Temple and Schur bounds for V₅ as a ring of 5 with second-neighbour bonds

Sites 1, 3 are V³⁺ (s = 1); sites 2, 4, 5 are V⁴⁺ (s = 1/2). H = Σ J Sᵢ·Sⱼ over 10 bonds (model values, cm⁻¹):
J = 60 on 1–2, 1–5, 2–3, 2–4, 2–5, 3–4
J = 40 on 1–4, 3–5, 4–5
J = 20 on 1–3
Bound E(S), the lowest energy of total spin S, and find the ground state's spin.

Bounds are rounded outwards (lower ones down, upper ones up), and the squared elements w and the terms of Schur's sum are rounded up. Errors and differences come from the printed numbers.

With S(…) summing spins, H is H₀ = 60 S₁·S₅ + 20 S(1,5)·S₃ + 40 S(1,3,5)·S₄ + 60 S(1,3,4,5)·S₂ plus V = 20 S₃·S₄ + 20 S₃·S₅. If S(1,5), S(1,3,5) and S(1,3,4,5) have spins a, b and c, H₀ has Kambe's levels ε = 20 a(a+1) − 10 b(b+1) − 10 c(c+1) + 30 S(S+1) − 140. Piece by piece,
  20 S₃·S(4,5) ≥ −20×1×(1 + 1) = −40
So V ≥ −40.

By Weyl, a sector's nth level is at least its nth ε − 40; ρ is this bound for n = 2. Its first Kambe state has ⟨H⟩ = η ≥ E, where each bond of V adds J × projection factors × the dot product of the groups it joins. V's squared elements w to other states follow from 6j symbols, and only nonzero ones are listed. Temple gives E ≥ η − Σw/(ρ − η) if η < ρ. The Schur complement gives E ≥ L if L < ρ and Σ w/(ε − 40 − L) ≤ η − L.

S = 1/2, 6 multiplets: (a, b, c) = (1/2, 3/2, 1) at ε = −160, (1/2, 1/2, 1) at −130, (1/2, 1/2, 0) at −110, (3/2, 3/2, 1) at −100, …
  η = −160 + 20×(2/3)×(−5/4) + 20×(−1/3)×(1/2) = −180, and ρ = −170.
  To (1/2, 1/2, 1) at −130: w = 20²×2/9 < 88.889
  To (3/2, 3/2, 1) at −100: w = 20²×5/9 < 222.23
  Temple: E ≥ −180 − 311.119/10 ≥ −211.12, worse than Weyl's −200.
  Schur: L = −189.16 works, as 88.889/19.16 + 222.23/49.16 ≤ 4.6394 + 4.5206 = 9.16 ≤ 9.16.

S = 3/2, 7 multiplets: (a, b, c) = (1/2, 3/2, 2) at ε = −110, (3/2, 5/2, 2) at −100, (1/2, 3/2, 1) at −70, (3/2, 3/2, 2) at −50, …
  η = −110 + 20×(2/3)×(3/4) + 20×(−1/3)×(1/2) = −310/3, between −103.334 and −103.333, and ρ = −140.
  To (3/2, 3/2, 2) at −50: w = 20²×5/9 < 222.3
  Temple fails, as η ≥ ρ.
  Schur: L = −140.01 works, as 222.3/50.01 ≤ 4.446 ≤ 36.676. Only L < ρ stops L from rising, although V doesn't couple the first state to the second.

Diagonalization certifies −184.6411 ≤ E(1/2) ≤ −184.6410. Errors from that upper end, relative to η − E ≈ −180 + 184.641 = 4.641, with Schur and Ritz keeping the lowest Kambe states exactly:
  Weyl: ≥ −200 (331%)
  Temple: ≥ −211.12 (571%)
  1 state: ≥ −189.16 (97.4%), ≤ −180 (100%)
  2 to 3 states: ≥ −186.13 (32%), ≤ −181.37 (70%)
  5 states: ≥ −184.6411 (<0.01%), ≤ −184.6410 (<0.01%)
Second-order perturbation theory, −180 − 88.889/30 − 222.23/60 ≈ −186.67, is too low by 44% of η − E.

For other spins Weyl gives E(5/2) ≥ −50 from (3/2, 5/2, 3), E(7/2) ≥ 160 from (3/2, 5/2, 3). So S = 1/2 is lowest, by between −140.01 + 184.641 = 44.631 and −103.333 + 184.6411 = 81.3081 cm⁻¹.